Bounds on the spin states of ions of spin 1/2 and 3/2 joined by a ligand at 105°

The cluster has six orbitals and eight electrons, with model parameters in eV:
- ion A: orbital d₁ at ε = −5; U = 8
- ligand L: orbitals x and y at ε = −6; U = 3, J = 0.6
- ion B: orbitals d₁, d₂ and d₃ at ε = −17; U = 8, J = 1
Each atom has Σ εᵢnᵢ + U Σ nᵢ↑nᵢ↓, plus Kanamori's (U − 5J/2)nᵢnⱼ − 2J Sᵢ·Sⱼ + J(c†ᵢ↑c†ᵢ↓cⱼ↓cⱼ↑ + h.c.) for each pair of its orbitals. The hopping −t Σσ (c†ᵢσ cⱼσ + h.c.) has t = 0.63 for A(d₁)–L(x); t = −0.63 for B(d₁)–L(x); t = 0.49 for A(d₁)–L(y) and B(d₁)–L(y); t = 0.1 for A(d₁)–B(d₁).

E(S) is this finite model's lowest energy with total spin S, measured from −53 eV, the rounded minimum without hopping. Which spin is lowest, and how much of the Hilbert space does a proof need?

Bounds are rounded outwards (lower ones down, upper ones up, after a tiny safety margin that can shift even round values). Differences and percentages come from the printed numbers.

Write n(s) for an atom with n electrons and spin s. The atomic multiplets used below are
- A: 0(0) at 0; 1(1/2) at −5; 2(0) at −2
- L: 2(1) at −10.8; 2(0) at −9.6 and −8.4; 3(1/2) at −12; 4(0) at −12
- B: 2(1) at −29; 3(3/2) at −36; 3(1/2) at −33; 4(1) at −33; 4(0) at −31

Sort the states of spin S into classes by the multiplet on each atom. If a state's parts have lengths xₖ, then ⟨H⟩ ≥ Σ fₖxₖ² − 2Σ τₖₗxₖxₗ, where fₖ is class k's atomic energy and τₖₗ, for l < k, is the norm of the hopping between two classes. So this comparison matrix's lowest eigenvalue bounds E(S) from below. H also conserves the parity of the electron count in each of {A(d₁), L(x), L(y), B(d₁)}, B(d₂) and B(d₃), so each parity sector can have its own matrix, and E(S) is at least the least of their bounds. Numerically a lowest state lies in (even, odd, odd) for S = 1 and 2. There the matrix has 12 classes for S = 1 and four classes for S = 2.

class | A L B | f | τ to earlier rows, S = 1 | τ to earlier rows, S = 2 | x² at the bound, S = 1 | true weight
1 | 1(1/2) 4(0) 3(3/2) | 0 | – | – | 0.841 | 0.887
2 | 1(1/2) 3(1/2) 4(1) | 3 | 0.798 to 1 | 0.798 to 1 | 0.080 | 0.055
3 | 1(1/2) 4(0) 3(1/2) | 3 | 0.798 to 2 | no such state | 0.006 | <10⁻⁵
4 | 2(0) 3(1/2) 3(3/2) | 3 | 0.798 to 1, 0.100 to 2 | 0.798 to 1, 0.100 to 2 | 0.062 | 0.055
5 | 1(1/2) 3(1/2) 4(0) | 5 | 0.798 to 3 | no such state | 0.0001 | <10⁻⁵
6 | 2(0) 3(1/2) 3(1/2) | 6 | 0.100 to 2, 0.798 to 3, 0.100 to 5 | no such state | 0.0008 | 0.00004
7 | 2(0) 2(1) 4(1) | 7.2 | 0.798 to 2, 0.461 to 4, 0.652 to 6 | 0.798 to 2, 0.798 to 4 | 0.002 | 0.0007
8 | 0(0) 4(0) 4(1) | 8 | 0.115 to 1, 1.13 to 2, 0.0817 to 3 | no such state | 0.003 | 0.0005
9 | 2(0) 2(0) 4(1) | 8.4 | 0.798 to 2, 0.652 to 4, 0.461 to 6 | no such state | 0.002 | 0.001
10 | 2(0) 2(1) 4(0) | 9.2 | 0.798 to 5, 0.798 to 6 | no such state | 0.00001 | <10⁻⁵
11 | 2(0) 2(0) 4(1) | 9.6 | 0.798 to 2, 0.652 to 4, 0.461 to 6 | no such state | 0.002 | 0.00009
12 | 2(0) 4(0) 2(1) | 10 | 0.115 to 1, 0.0817 to 3, 0.922 to 4, 0.652 to 6 | no such state | 0.001 | 0.0003

With their entries unrounded, the matrices' lowest eigenvalues are at least −0.4749 and −0.4060. Next, keep all states below a cut in f. Alone they give an upper bound. Keeping their coupling to the rest, whose own block is replaced by floors from its comparison matrix, gives a lower bound. For S = 1 the cuts keep 1, 33, 71 and 90 of 105 states. The last row is a verified diagonalization, and the others took 0.3 s in all.

method | E(1) | E(2)
classes by charge alone | ≥ −0.6640 | ≥ −0.4091
classes by multiplet | ≥ −0.4996 | ≥ −0.4091
classes by multiplet and parity | ≥ −0.4749 | ≥ −0.4060
cut at 1 eV | [−0.475, 0.001] | [−0.406, 0.001]
cut at 6 eV | [−0.4019, −0.3782] | [−0.3917, −0.3750]
cut at 10 eV | [−0.4011, −0.3982] | [−0.3917, −0.3916]
cut at 16 eV | [−0.4011, −0.4010] | [−0.3917, −0.3916]
all states | [−0.40106, −0.40105] | [−0.39164, −0.39163]

For S = 1 the multiplet bound in the sector shown misses the last row's upper end by 0.07385 eV, or 18% of |E(1)|, which measures the gain from hopping. Making the true state's couplings between classes all negative changes nothing, so the slack comes from its parts not attaining the norms and floors. The ground state is a triplet, as the same diagonalization puts the spins not shown at or above 1.961 eV, and the quintet is 9.41 to 9.43 meV higher. Given its upper bound, the rows down to the cut at 6 eV already exclude the other spin shown.

With every hopping scaled, the bound by multiplet and parity and a numerical eigenvector give these brackets.

factor | E(1) | E(2) | width/|E(1)|
0.25 | [−0.02726, −0.02665] | [−0.02663, −0.02634] | 2.3%
0.5 | [−0.1119, −0.1052] | [−0.1058, −0.1036] | 6.4%
1.5 | [−1.125, −0.843] | [−0.856, −0.817] | 33%
2 | [−2.035, −1.390] | [−1.409, −1.340] | 46%